Proving the ground-state spin of a seven-site cluster with 11 bonds as a hopping varies

The seven sites have one orbital each, and the 11 bonds are 1–2–…–7, 1–7, 2–6, 2–7, 3–6 and 3–7. The Hamiltonian is H = −t Σ hᵢⱼ + U Σ nᵢ↑nᵢ↓ + V Σ (nᵢ − 1)(nⱼ − 1), where hᵢⱼ = Σσ (c†ᵢσ cⱼσ + h.c.) hops along a bond. Here t = 1, U = 4 and V = 1.5 on the bonds, so energies are in units of t.

Let H(λ) be this Hamiltonian with the hopping on 3–6 multiplied by λ. E(S) is the finite model's lowest energy with eight electrons and total spin S. Which spin is lowest at each point of 1 ≤ λ ≤ 2?

Lower bounds are rounded down, intervals where the spin is proved are rounded inwards, and those that contain a crossing outwards. Percentages come from the printed intervals.

Values on a grid prove nothing in between, but each E is a minimum of functions linear in λ, and so is concave. It therefore lies above the chord through any two lower bounds, between their points, and below the straight line ⟨H(λ)⟩ of any one trial state, whose slope is that state's hopping energy on the scaled bonds per unit λ. The lower bounds below come from verified Cholesky factorizations (the numbers of multiplets are 490 for S = 0 and 588 for S = 1; 1.7 s in all), and the lines from the lowest state at each point, rounded upwards.

λ | E(0) ≥ | line above E(0) | E(1) ≥ | line above E(1) | other spins ≥
1 | −2.6453 | −2.5491 − 0.0961λ | −2.5575 | −2.4969 − 0.0604λ | −1.4698
1.2 | −2.6780 | −2.4006 − 0.2311λ | −2.6569 | −1.4845 − 0.9769λ | −1.6416
1.23 | −2.6853 | −2.3759 − 0.2514λ | −2.6864 | −1.4689 − 0.9897λ | −1.6690
1.25 | −2.6934 | −1.4576 − 0.9886λ | −2.7062 | −1.4583 − 0.9982λ | −1.6876
1.3 | −2.7434 | −1.4284 − 1.0114λ | −2.7567 | −1.431 − 1.0197λ | −1.7348
1.5 | −2.9548 | −1.3018 − 1.1019λ | −2.9692 | −1.3116 − 1.1049λ | −1.9359
1.8 | −3.3050 | −1.0895 − 1.2307λ | −3.3194 | −1.1086 − 1.2281λ | −2.2734
2 | −3.5591 | −0.9406 − 1.3092λ | −3.5727 | −0.9639 − 1.3043λ | −2.5210

The lines above E(1) from λ = 1.5 and 1.8 meet at λ ≈ 1.647727, at a height of −3.1322. The nearest rival chord, under E(0), is at −3.1272 there and clears both ends too, so S = 1 on that whole interval. Between λ = 1.2 and 1.23, the chord under E(1) minus the line −2.4006 − 0.2311λ above E(0) goes from 0.02102 to −0.001547, which gives S = 0 from 1.2 up to 1.227. The points were chosen one at a time, each near the middle of a long stretch that was still open. Using every interval's chords and the lines from its two ends, they decide this much:

point added | proved | share of the range left open
1 and 2 | S = 0 on (1, 1.09); S = 1 on (1.97, 2) | 88%
1.5 | S = 0 on (1, 1.12); S = 1 on (1.48, 1.63) and (1.86, 2) | 59%
1.3 | S = 0 on (1, 1.15); S = 1 on (1.29, 1.63) and (1.86, 2) | 37%
1.8 | S = 0 on (1, 1.15); S = 1 on (1.29, 2) | 14%
1.2 | S = 0 on (1, 1.227); S = 1 on (1.264, 2) | 3.7%
1.25 | S = 0 on (1, 1.2278); S = 1 on (1.2317, 2) | 0.39%
1.23 | S = 0 on (1, 1.22825); S = 1 on (1.22876, 2) | 0.051%

The singlet and the triplet cross somewhere in 1.22825 ≤ λ ≤ 1.22876. At λ = 1.23 their lines' slopes are −0.2514 and −0.9897, so raising λ favours the triplet.